A ±J spin glass on the square lattice, repeating every 36 sites

The infinite square lattice consists of the integer points (x, y), with metric R² = x² + y². Spins σ = ±1 have H = −Σ J σσ′, with bonds on the pairs at R² = 1. The couplings have periods (6,0) and (0,6). Counting x from 0 along each row, the rows y = 0 to 5 of a cell are abcdef, ghijkl, mnopqr, stuvwx, yzABCD, FGKLMN. Two letters name a bond, which may cross into the next cell. Unless listed, J = 1.

Sample 1: J = −1 on af, cd, fN, gh, gl, gm, jp, kl, mr, no, tu, uv, vB, zG, BL, CD, CM, FG, GK.
Sample 2: J = −1 on ab, af, cK, dj, fl, fN, hn, jk, mn, no, nt, ou, pv, qr, st, uv, yF, AK, BL, DN, FN, LM.
Sample 3: J = −1 on bh, eM, fl, gm, jk, kl, lr, ms, nt, op, pv, rx, sx, sy, tu, vw, wx, yD, zG, AK, BC, CD, FN, KL.
Sample 4: J = −1 on bc, bh, gm, hi, lr, mn, ou, yF, BL, GK.

Bound each sample's ground-state energy per cell, E₀, over all configurations of the infinite lattice.

Per cell, E = −S + 2W, where S is the sum of the strengths |J|, and W is that sum over the broken (positive) terms. A loop with a negative product of J is frustrated: it must break a bond. If such loops are weighted so that those through each term add to at most its strength, their total weight is at most W. Those tried here repeat no letter, and loops must close in the infinite lattice.

Sample 1 has S = 72. Its shortest candidates have 4 terms (ABLK, abGF, abhg, bcKG, cdLK, cdji, efNM, eflk, glrm, hion, ijpo, jkqp, klrq, mrxs, opvu, tuAz, vwCB, wxDC), and the best weights give W ≥ 11.
The certificate puts weight 1 on abhg, bcKG, cdji, efNM, glrm, hion, jkqp, opvu, tuAz, wxDC, ABLK. So E₀ ≥ −72 + 2·11 = −50.
Setting σ = +1 only on a, d, e, g, j, k, B, C, G, and reversing all spins with each step of (0,6), breaks ab, cK, ef, ij, kq, mr, no, tu, uv, wC, AB, so W = 11 and E₀ = −50.

Sample 2 has S = 72. Its shortest candidates have 4 terms (CDNM, abGF, abhg, afNF, bcKG, cdLK, cdji, deML, efNM, eflk, jkqp, klrq, mnts, nout, opvu, pqwv, qrxw, stzy, uvBA, yDNF, yzGF, zAKG), and the best weights give W ≥ 12.
The certificate puts weight 1 on abhg, afNF, cdji, deML, eflk, jkqp, nout, qrxw, stzy, uvBA, zAKG, CDNM. So E₀ ≥ −72 + 2·12 = −48.
Setting σ = −1 only on d, e, f, k, n, q, t, u, v, w, z, A, B, C, F, G, M, N, and reversing all spins with each step of (0,6), breaks ab, cd, eM, kl, nt, pq, uv, wx, yz, CD, FN, GK, so W = 12 and E₀ = −48. A ground state can break terms with spare strength only at zero density, and here these are bc, bG, cK, gl, gm, hi, hn, io, lr, mn, mr, ms, op, pv, sx, vw, wC, xD, yD, yF, BC, BL, FG, KL.

Sample 3 has S = 72. Its shortest candidates have 4 terms (BCML, CDNM, abhg, afNF, aflg, bcih, cdLK, deML, dekj, efNM, ghnm, ijpo, jkqp, mrxs, stzy, sxDy, tuAz, yzGF), and the best weights give W ≥ 11. Breaking af, bh, cd, gh, ij, jk, sx, tz, yz, LM, MN in every cell would pay for these, but gives abcionmg no break. Allowing up to 6, 8 terms (56, 180 candidates) gives 11, 12.
The certificate puts weight 1 on aflg, bcih, cdLK, dekj, efNM, ghnm, ijpo, mrxs, BCML, abGzyDNF, nouvBAzt, stuAKGFy. So E₀ ≥ −72 + 2·12 = −48.
Setting σ = +1 only on g, h, l, o, s, t, u, v, x, z, A, B, D, L, M, N breaks ag, dL, fN, hi, hn, io, jk, no, sx, tu, yz, CM, so W = 12 and E₀ = −48. The shortest loops proved 92% of W. Strength is spare on kl, kq, lr, pq, pv, qr, qw, vw, wx, wC, xD, CD.

Sample 4 has S = 72. Its shortest candidates have 4 terms (ABLK, BCML, abhg, bcih, hion, klrq, mnts, nout, opvu, yDNF, yzGF, zAKG), and the best weights give W ≥ 8. Breaking bh, hn, kl, nt, op, yF, zA, BL in every cell would pay for these, but gives eflrqk no break. Allowing up to 6, 8, 10 terms (42, 164, 696 candidates) gives 25/3, 9, 9.
The certificate puts weight 1 on abhg, hion, mnts, opvu, yDNF, zAKG, BCML, eflrqpjk, glkqwxrm. So E₀ ≥ −72 + 2·9 = −54.
Setting σ = +1 on the whole cell breaks bc, bh, gm, hi, lr, mn, ou, yF, BL, GK, so W = 10 and E₀ ≤ −52. The bounds differ by 10% of the cost 2W, because bc, of strength 1, carries no weight. Other loops, and larger cells of spins (except copies of one cell with alternating signs), were not tried.

All this took 0.5 s, with the cell's loops already listed.